Frustration among 13 commuting Pauli strings on six qubits

Each site has a spin ½ with Pauli matrices X, Y, Z, and a string is a product of these. Using the relations among its commuting terms, find the lowest eigenvalue E₀ of
  (a) H = −2Z₁Z₂ − Z₁Y₃ + 2Z₂Y₃ − 2Y₄X₅ − 2Z₁Y₄Z₆ + 2Z₁X₅Z₆ − 2Z₂Y₄Z₆ − 2Z₂X₅Z₆ − 2Y₃X₅Z₆ − Z₄Z₅X₆ − 2Z₁Z₂Y₄X₅ − Z₁Z₄Y₅Y₆ − 2Y₃X₄Z₅Y₆
  (b) H = −2Z₁Z₂ + Z₁Z₃ − Z₂Z₃ − 2Z₄Y₅ − 2Z₁Z₄Z₆ + Z₁Y₅Z₆ + Z₂Z₄Z₆ − Z₃Y₅Z₆ − X₄Z₅X₆ − 2X₁X₂X₃X₆ + X₁Y₂Y₃X₆ + Z₁Y₄Z₅Y₆ − 2Z₃Y₄Z₅Y₆
  (c) H = −Y₁Z₂ + Y₁Z₃ − Z₂Z₃ − Z₄X₅ − Y₁Z₄Z₆ − Z₃Z₄Z₆ − Y₄Y₅X₆ + Z₁Y₂Y₃X₆ − X₁X₂Y₃X₆ + Y₁Y₄Z₅Y₆ − Y₁X₄Y₅Y₆ − Z₂Y₄Z₅Y₆ − Z₃Y₄Z₅Y₆
  (d) H = Z₁X₂ − Z₁Z₃ + X₂Z₃ + X₄Z₅ − Z₁X₄Z₆ + X₂X₄Z₆ − Z₃X₄Z₆ − Z₃Z₅Z₆ + Z₄X₅X₆ − Y₄Y₅X₆ − Z₁Z₄Y₅Y₆ − Z₁Y₄X₅Y₆ + Z₃Z₄Y₅Y₆

(a) Give each string the sign that H favours: g₁ = Z₁Z₂, g₂ = Z₁Y₃, g₃ = −Z₂Y₃, g₄ = Y₄X₅, g₅ = Z₁Y₄Z₆, g₆ = −Z₁X₅Z₆, g₇ = Z₂Y₄Z₆, g₈ = Z₂X₅Z₆, g₉ = Y₃X₅Z₆, g₁₀ = Z₄Z₅X₆, g₁₁ = Z₁Z₂Y₄X₅, g₁₂ = Z₁Z₄Y₅Y₆, g₁₃ = Y₃X₄Z₅Y₆. With the projectors uₖ = (1 − gₖ)/2,
  H = −23 + 4u₁ + 2u₂ + 4u₃ + 4u₄ + 4u₅ + 4u₆ + 4u₇ + 4u₈ + 4u₉ + 2u₁₀ + 4u₁₁ + 2u₁₂ + 4u₁₃.

Where a product is −1, at least one factor is −1. Among the frustrated products are
  g₃g₈g₉ = (−Y₃X₅Z₆)(Y₃X₅Z₆) = −1, so u₃ + u₈ + u₉ ≥ 1
  g₆g₇g₁₁ = (−Z₁Z₂Y₄X₅)(Z₁Z₂Y₄X₅) = −1, so u₆ + u₇ + u₁₁ ≥ 1
  g₂g₅g₁₀g₁₃ = (Y₃Y₄Z₆)(Z₄Z₅X₆)(Y₃X₄Z₅Y₆) = (−Y₃X₄Z₅Y₆)(Y₃X₄Z₅Y₆) = −1, so u₂ + u₅ + u₁₀ + u₁₃ ≥ 1
With weights 4, 4 and 2 they add up to 2u₂ + 4u₃ + 2u₅ + 4u₆ + 4u₇ + 4u₈ + 4u₉ + 2u₁₀ + 4u₁₁ + 2u₁₃ ≥ 10. No coefficient exceeds H's, so E₀ ≥ −23 + 10 = −13.

The strings g₁, g₂, g₄, g₅ and g₁₀ are independent, so some state has g₁ = g₄ = g₅ = g₁₀ = 1, g₂ = −1. In it
  g₃ = −g₁g₂ = 1
  g₆ = −g₄g₅ = −1
  g₇ = g₁g₅ = 1
  g₈ = g₁g₄g₅ = 1
  g₉ = g₂g₄g₅ = −1
  g₁₁ = g₁g₄ = 1
  g₁₂ = g₄g₅g₁₀ = 1
  g₁₃ = −g₂g₅g₁₀ = 1
It pays for g₂, g₆ and g₉, and has energy −23 + 2 + 4 + 4 = −13. The bounds meet, so E₀ = −13.

(b) Let g₁ = Z₁Z₂, g₂ = −Z₁Z₃, g₃ = Z₂Z₃, g₄ = Z₄Y₅, g₅ = Z₁Z₄Z₆, g₆ = −Z₁Y₅Z₆, g₇ = −Z₂Z₄Z₆, g₈ = Z₃Y₅Z₆, g₉ = X₄Z₅X₆, g₁₀ = X₁X₂X₃X₆, g₁₁ = −X₁Y₂Y₃X₆, g₁₂ = −Z₁Y₄Z₅Y₆, g₁₃ = Z₃Y₄Z₅Y₆. Then
  H = −18 + 4u₁ + 2u₂ + 2u₃ + 4u₄ + 4u₅ + 2u₆ + 2u₇ + 2u₈ + 2u₉ + 4u₁₀ + 2u₁₁ + 2u₁₂ + 4u₁₃.

Among the frustrated products are
  g₁g₂g₃ = (−Z₂Z₃)(Z₂Z₃) = −1, so u₁ + u₂ + u₃ ≥ 1
  g₁g₅g₇ = (Z₂Z₄Z₆)(−Z₂Z₄Z₆) = −1, so u₁ + u₅ + u₇ ≥ 1
  g₄g₅g₆ = (Z₁Y₅Z₆)(−Z₁Y₅Z₆) = −1, so u₄ + u₅ + u₆ ≥ 1
  g₄g₈g₉g₁₃ = (Z₃Z₄Z₆)(X₄Z₅X₆)(Z₃Y₄Z₅Y₆) = (−Z₃Y₄Z₅Y₆)(Z₃Y₄Z₅Y₆) = −1, so u₄ + u₈ + u₉ + u₁₃ ≥ 1
With weights 2, 2, 2 and 2 they add up to 4u₁ + 2u₂ + 2u₃ + 4u₄ + 4u₅ + 2u₆ + 2u₇ + 2u₈ + 2u₉ + 2u₁₃ ≥ 8, so E₀ ≥ −18 + 8 = −10.

The strings g₁, g₂, g₄, g₅, g₉ and g₁₀ are independent, so some state has g₁ = −1, g₂ = g₄ = g₅ = g₉ = g₁₀ = 1. In it
  g₃ = −g₁g₂ = 1
  g₆ = −g₄g₅ = −1
  g₇ = −g₁g₅ = 1
  g₈ = −g₂g₄g₅ = −1
  g₁₁ = −g₁g₂g₁₀ = 1
  g₁₂ = g₅g₉ = 1
  g₁₃ = g₂g₅g₉ = 1
It pays for g₁, g₆ and g₈, and has energy −18 + 4 + 2 + 2 = −10. The bounds meet, so E₀ = −10.

(c) Let g₁ = Y₁Z₂, g₂ = −Y₁Z₃, g₃ = Z₂Z₃, g₄ = Z₄X₅, g₅ = Y₁Z₄Z₆, g₆ = Z₃Z₄Z₆, g₇ = Y₄Y₅X₆, g₈ = −Z₁Y₂Y₃X₆, g₉ = X₁X₂Y₃X₆, g₁₀ = −Y₁Y₄Z₅Y₆, g₁₁ = Y₁X₄Y₅Y₆, g₁₂ = Z₂Y₄Z₅Y₆, g₁₃ = Z₃Y₄Z₅Y₆. Then
  H = −13 + 2u₁ + 2u₂ + 2u₃ + 2u₄ + 2u₅ + 2u₆ + 2u₇ + 2u₈ + 2u₉ + 2u₁₀ + 2u₁₁ + 2u₁₂ + 2u₁₃.

Among the frustrated products are
  g₁g₁₀g₁₂ = (−Z₂Y₄Z₅Y₆)(Z₂Y₄Z₅Y₆) = −1, so u₁ + u₁₀ + u₁₂ ≥ 1
  g₂g₅g₆ = (−Z₃Z₄Z₆)(Z₃Z₄Z₆) = −1, so u₂ + u₅ + u₆ ≥ 1
With weights 2 and 2 they add up to 2u₁ + 2u₂ + 2u₅ + 2u₆ + 2u₁₀ + 2u₁₂ ≥ 4, so E₀ ≥ −13 + 4 = −9.

The strings g₁, g₂, g₄, g₅, g₇ and g₈ are independent, so some state has g₁ = −1, g₂ = g₄ = g₅ = g₇ = g₈ = 1. In it
  g₃ = −g₁g₂ = 1
  g₆ = −g₂g₅ = −1
  g₉ = −g₁g₈ = 1
  g₁₀ = g₄g₅g₇ = 1
  g₁₁ = g₅g₇ = 1
  g₁₂ = −g₁g₄g₅g₇ = 1
  g₁₃ = g₂g₄g₅g₇ = 1
It pays for g₁ and g₆, and has energy −13 + 2 + 2 = −9. The bounds meet, so E₀ = −9.

(d) Let g₁ = −Z₁X₂, g₂ = Z₁Z₃, g₃ = −X₂Z₃, g₄ = −X₄Z₅, g₅ = Z₁X₄Z₆, g₆ = −X₂X₄Z₆, g₇ = Z₃X₄Z₆, g₈ = Z₃Z₅Z₆, g₉ = −Z₄X₅X₆, g₁₀ = Y₄Y₅X₆, g₁₁ = Z₁Z₄Y₅Y₆, g₁₂ = Z₁Y₄X₅Y₆, g₁₃ = −Z₃Z₄Y₅Y₆. Then
  H = −13 + 2u₁ + 2u₂ + 2u₃ + 2u₄ + 2u₅ + 2u₆ + 2u₇ + 2u₈ + 2u₉ + 2u₁₀ + 2u₁₁ + 2u₁₂ + 2u₁₃.

Among the frustrated products are
  g₂g₁₁g₁₃ = (Z₃Z₄Y₅Y₆)(−Z₃Z₄Y₅Y₆) = −1, so u₂ + u₁₁ + u₁₃ ≥ 1
  g₄g₇g₈ = (−Z₃Z₅Z₆)(Z₃Z₅Z₆) = −1, so u₄ + u₇ + u₈ ≥ 1
  g₅g₉g₁₂ = (−Z₁Y₄X₅Y₆)(Z₁Y₄X₅Y₆) = −1, so u₅ + u₉ + u₁₂ ≥ 1
With weights 2, 2 and 2 they add up to 2u₂ + 2u₄ + 2u₅ + 2u₇ + 2u₈ + 2u₉ + 2u₁₁ + 2u₁₂ + 2u₁₃ ≥ 6, so E₀ ≥ −13 + 6 = −7.

The strings g₁, g₂, g₄, g₅ and g₉ are independent, so some state has g₁ = g₂ = g₄ = g₅ = g₉ = 1. In it
  g₃ = g₁g₂ = 1
  g₆ = g₁g₅ = 1
  g₇ = g₂g₅ = 1
  g₈ = −g₂g₄g₅ = −1
  g₁₀ = g₄g₉ = 1
  g₁₁ = −g₄g₅g₉ = −1
  g₁₂ = −g₅g₉ = −1
  g₁₃ = g₂g₄g₅g₉ = 1
It pays for g₈, g₁₁ and g₁₂, and has energy −13 + 2 + 2 + 2 = −7. The bounds meet, so E₀ = −7.